Zero-range trimers of three nucleons of total spin and isospin 1/2

Three nucleons of total spin and isospin 1/2 are at rest in the continuum, with orbital angular momentum L = 0. Units are MeV and fm, with ħ²/2m = 20.74. The spin-singlet and spin-triplet pairs have zero-range s-wave forces, which act only while the third particle's wave number q is below Λ = 1.2. The scattering length is a₁ = −5, −10, −23.7, ∞, 20 or 6 for the first, with a₂ = 20. Enclose the trimers' energies E = −B.

Bounds and ranges are rounded outwards (lower ends down, upper ends up), with λ and each entry of Schur's maximum rounded up. Percentage excesses come from the printed bounds.

Counting levels. Below the dimer threshold, the number of levels under −B equals the number of eigenvalues above 1 of the Skorniakov–Ter-Martirosian kernel K(q, q′) on 0 < q < Λ (Birman–Schwinger). With k = ħ²/2m, a pair ij and its spectator l have kinetic energy κp² + νq², where κ = kᵢ + kⱼ and ν = kₗ + kᵢkⱼ/κ, and d(q) is the pair's inverse scattering amplitude. Passing a particle k from a pair κ to a pair κ′ contributes w/(π sin φ) times the Legendre function Q₀(z) = artanh(1/z), where sin φ = k/√(κκ′) and w counts the spin-weighted exchanges:
spin-singlet has κ = 41.48 and ν = 31.11, so d₁(q) = √(0.75q² + 0.02411B) − 1/a₁;
spin-triplet has κ = 41.48 and ν = 31.11, so d₂(q) = √(0.75q² + 0.02411B) − 1/a₂;
w = 1/2 and sin φ ≈ 0.5000 give K₁₁ ≈ 0.3183 Q₀[(41.48q² + 41.48q′² + B)/(41.48qq′)]/√(d₁(q) d₁(q′));
w = 3/2 and sin φ ≈ 0.5000 give K₁₂ ≈ 0.9549 Q₀[(41.48q² + 41.48q′² + B)/(41.48qq′)]/√(d₁(q) d₂(q′));
w = 1/2 and sin φ ≈ 0.5000 give K₂₂ ≈ 0.3183 Q₀[(41.48q² + 41.48q′² + B)/(41.48qq′)]/√(d₂(q) d₂(q′)).
K is symmetric. These decimals are rounded, and everything is calculated from the unrounded κ, ν and sin φ.

Scale invariance. At B = 1/a = 0 and without the cut-off, each block multiplies q^(is − 1/2) by 2w sinh(φs)/[s sin 2φ cosh(πs/2)]. At s = 0 these form the matrix [0.6046, 1.8138; 1.8138, 0.6046], whose top eigenvalue is at most λ = 2.419. It falls to 1 at s₀ ∈ [1.00623, 1.00624], so when every a is infinite there is an Efimov tower, with energy ratios tending to exp(2π/s₀) ≈ 515. Since Q₀ is positive and falls as B grows, Schur's test rules out levels below −B if d(q) ≥ λq√(ν/κ) for all q < Λ. Take a₁ = −23.7, where the threshold is at B ≈ 0.1037. The worst q is Λ, so B ≤ max of κ(λΛ√(ν/κ) + 1/a)² − νΛ², that is of 209 and 228.

Sharper tests. A trace of K² or K⁴ below 1 also excludes levels. For two-sided bounds, K is interpolated at n Gauss points on each of about 5 panels (more at shallower depths). Analyticity bounds the error in the Hilbert–Schmidt norm by a δ ∝ 3⁻ⁿ, and no eigenvalue moves by more. For the lowest level:
test | B ≥ | B ≤ | its excess over the best lower bound | time
Schur's test | – | 228 | 11133% | <0.01 s
tr K² < 1 | – | 3.24 | 60% | 0.05 s
tr K⁴ < 1 | – | 2.16 | 6.4% | 0.05 s
n = 7, δ ≈ 0.077 | 0.90 | 3.1 | 53% | 0.09 s
n = 10, δ ≈ 0.0028 | 1.99 | 2.07 | 2.0% | 0.06 s
n = 14, δ ≈ 3.5×10⁻⁵ | 2.0292 | 2.0301 | 0.022% | 0.07 s
n = 19, δ ≈ 1.4×10⁻⁷ | 2.029656 | 2.029664 | 0.00039% | 0.1 s
At that level K's largest eigenvalues in size are about 1.000, −0.498, 0.196, −0.097 and 0.038; all but the 1 are slack in the traces. The leading eigenvector is 48% spin-singlet and 52% spin-triplet. As the depth below threshold shrinks, the three highest eigenvalues rise (uncertified; the trace runs over all, unrounded):
depth | first | second | third | tr K²
200 | 0.0489 | 0.00022 | 1.2×10⁻⁶ | 0.002987
20 | 0.4012 | 0.0244 | 0.00164 | 0.2019
2 | 0.9911 | 0.1918 | 0.0366 | 1.274
0.2 | 1.437 | 0.4652 | 0.1369 | 2.858
0.02 | 1.712 | 0.6881 | 0.2353 | 4.233
0.0002 | 1.923 | 0.8469 | 0.3010 | 5.373
2×10⁻⁶ | 1.953 | 0.8673 | 0.3089 | 5.537

The spectrum, with n = 19 (14 for the last column) and up to five levels. Depths are measured from the threshold.
a₁ | threshold B | depths of the levels | any other is shallower than
−5 | 0.1037 | [1.001, 1.002] | 1×10⁻⁵
−10 | 0.1037 | [1.526, 1.527] | 1×10⁻⁵
−23.7 | 0.1037 | [1.925, 1.926] | 1×10⁻⁵
∞ | 0.1037 | [2.271, 2.272] | 1×10⁻⁵
20 | 0.1037 | [2.748, 2.749]; [0.01874, 0.01875] | 1×10⁻⁵
6 | 1.152 | [3.153, 3.154] | 0.0001